Ground-state energy of soft matter in 3 dimensions with the flat-topped repulsion exp(−(r/1.15)⁶)

Identical classical particles lie in 3 dimensions at mean density 1, with the pair energy v(r) = exp(−(r/1.15)⁶). They may coincide. Bound e₀, the infimum of the energy per particle e over all periodic configurations, with any cell and any number of particles in it.

Bounds are rounded outwards (lower ones down, upper ones up). Unless stated otherwise, gaps come from the printed bounds.

Poisson summation gives, for any smooth and rapidly falling radial h,
e = [ĥ(0) − h(0)]/2 + ½ Σ n (v − h)(r) + ½ Σ m ĥ(k),
where n is the mean number of partners at distance r, m ≥ 0 is the Bragg intensity at |k| > 0 (1 for each reciprocal vector of a lattice), and transforms use exp(−2πik·x). The first term is Cohn and Kumar's bound if h ≤ v and ĥ ≥ 0. Numerically v̂(0) = 5.646, and v̂ dips to −0.30 at k = 0.80, so h = v isn't allowed. The bcc crystal has its first Bragg shell at 1.122, and putting that at the dip would take (1.122/0.80)³ = 2.8 particles per site.

The best trial crystal from a wider scan, and four of its rivals, with each pair on a site costing v(0) = 1. Both v and e use the unrounded r, and e covers all shells, with the tail bounded.
crystal | per site | first three r (n) on other sites | v(r) | e, at most
fcc | 2 | 1.414 (24), 2 (12), 2.449 (48) | 0.0315, <10⁻¹², <10⁻¹² | 0.8777
ideal hcp | 2 | 1.414 (24), 2 (12), 2.309 (4) | 0.0315, <10⁻¹², <10⁻¹² | 0.8777
bcc | 2 | 1.375 (16), 1.587 (12), 2.245 (24) | 0.0540, 0.000991, <10⁻¹² | 0.939
fcc | 3 | 1.619 (36), 2.289 (18), 2.804 (72) | 0.000417, <10⁻¹², <10⁻¹² | 1.008
ideal hcp | 3 | 1.619 (36), 2.289 (18), 2.644 (6) | 0.000417, <10⁻¹², <10⁻¹² | 1.008
Thick alternating slabs of two crystals do better: fcc with 3 per site (volume 0.8 per particle, e ≤ 1.1237) and fcc with 2 per site (volume 1.09 per particle, e ≤ 0.6971). The lever rule gives them 9/29 and 20/29 of the particles, so e₀ ≤ 0.8295.

A certificate of degree 3. With x = 0.6πr² and y = πk²/0.6, the transform takes x, x², x³ times e⁻ˣ to 1.5 − y, 3.75 − 5y + y², 13.125 − 26.25y + 10.5y² − y³ times 0.6^(−3/2) e⁻ʸ. So
h = (0.998 + 0.114x + 0.17x² − 0.0531x³) e⁻ˣ has
ĥ = 0.6^(−3/2) (1.1095625 + 0.429875y − 0.38755y² + 0.0531y³) e⁻ʸ.
Interval arithmetic proves h ≤ v and ĥ ≥ 0. It's nearly tight at r = 0 (v = 1.000, h = 0.9980), r = 1.5 (v = 0.007266, h = 0.007030) and k = 0.9 (ĥ = 0.00039). With ĥ(0) = 2.3874 it gives e₀ ≥ 0.69.

Higher degrees, verified in the same way, with the best of five widths. Gaps are relative to the upper bound. The shells (uncertified) are the first with a weight over 0.001 in the relaxed optimum, the cheapest n, m ≥ 0 that obey Poisson's formula to that degree. No configuration need have them.
degree | x/πr² | r (n) | k (m) | lower bound | gap | seconds (for that width)
3 | 0.6 | 0 (1.16), 1.496 (31.5) | 0.896 (14.6) | 0.702 | 15% | 0.02
7 | 0.6 | 0 (1.21), 1.491 (30), 2.5 (74.4) | 0.877 (13.5), 1.471 (33.6) | 0.7376 | 11% | 0.05
15 | 0.6 | 0 (1.22), 1.49 (29.8), 2.444 (56) | 0.875 (13.4), 1.435 (25.2) | 0.7417 | 11% | 0.06
27 | 0.6 | 0 (1.22), 1.49 (29.8), 2.442 (55.3) | 0.875 (13.4), 1.434 (24.9) | 0.7419 | 11% | 0.1
41 | 1.2 | 0 (1.22), 1.49 (29.8), 2.441 (55.2) | 0.875 (13.4), 1.434 (24.9) | 0.7419 | 11% | 0.2
So 0.7419 ≤ e₀ ≤ 0.8295.

The gap, from unrounded values, shell by shell in the best trial state (within a slab, m is multiplied by its density):
crystal, per site | shell | n or m | share of gap
fcc, 3 | r = 0 | 2 | under 0.1%
fcc, 3 | r = 1.503 | 36 | 0.8%
fcc, 3 | k = 0.815 | 10 | 11.2%
fcc, 3 | k = 0.941 | 7.5 | 4.5%
fcc, 2 | r = 0 | 1 | under 0.1%
fcc, 2 | r = 1.455 | 24 | 11.5%
fcc, 2 | k = 0.842 | 7.34 | 5.0%
fcc, 2 | k = 0.972 | 5.5 | 12.5%
The density difference between the slabs, which is intensity near k = 0, supplies 29.3%. Farther shells supply 25.2%.

The last h also proves e₀ ≥ 1.2419ρ − 0.5 at every density ρ. If no two particles are closer than r₀, h ≤ v is only needed beyond it, and degree 41 gives e ≥ 0.7515 for r₀ = 0.1, e ≥ 0.7825 for r₀ = 0.2 and e ≥ 0.8412 for r₀ = 0.3. So no configuration that keeps all particles 0.3 apart can reach e₀.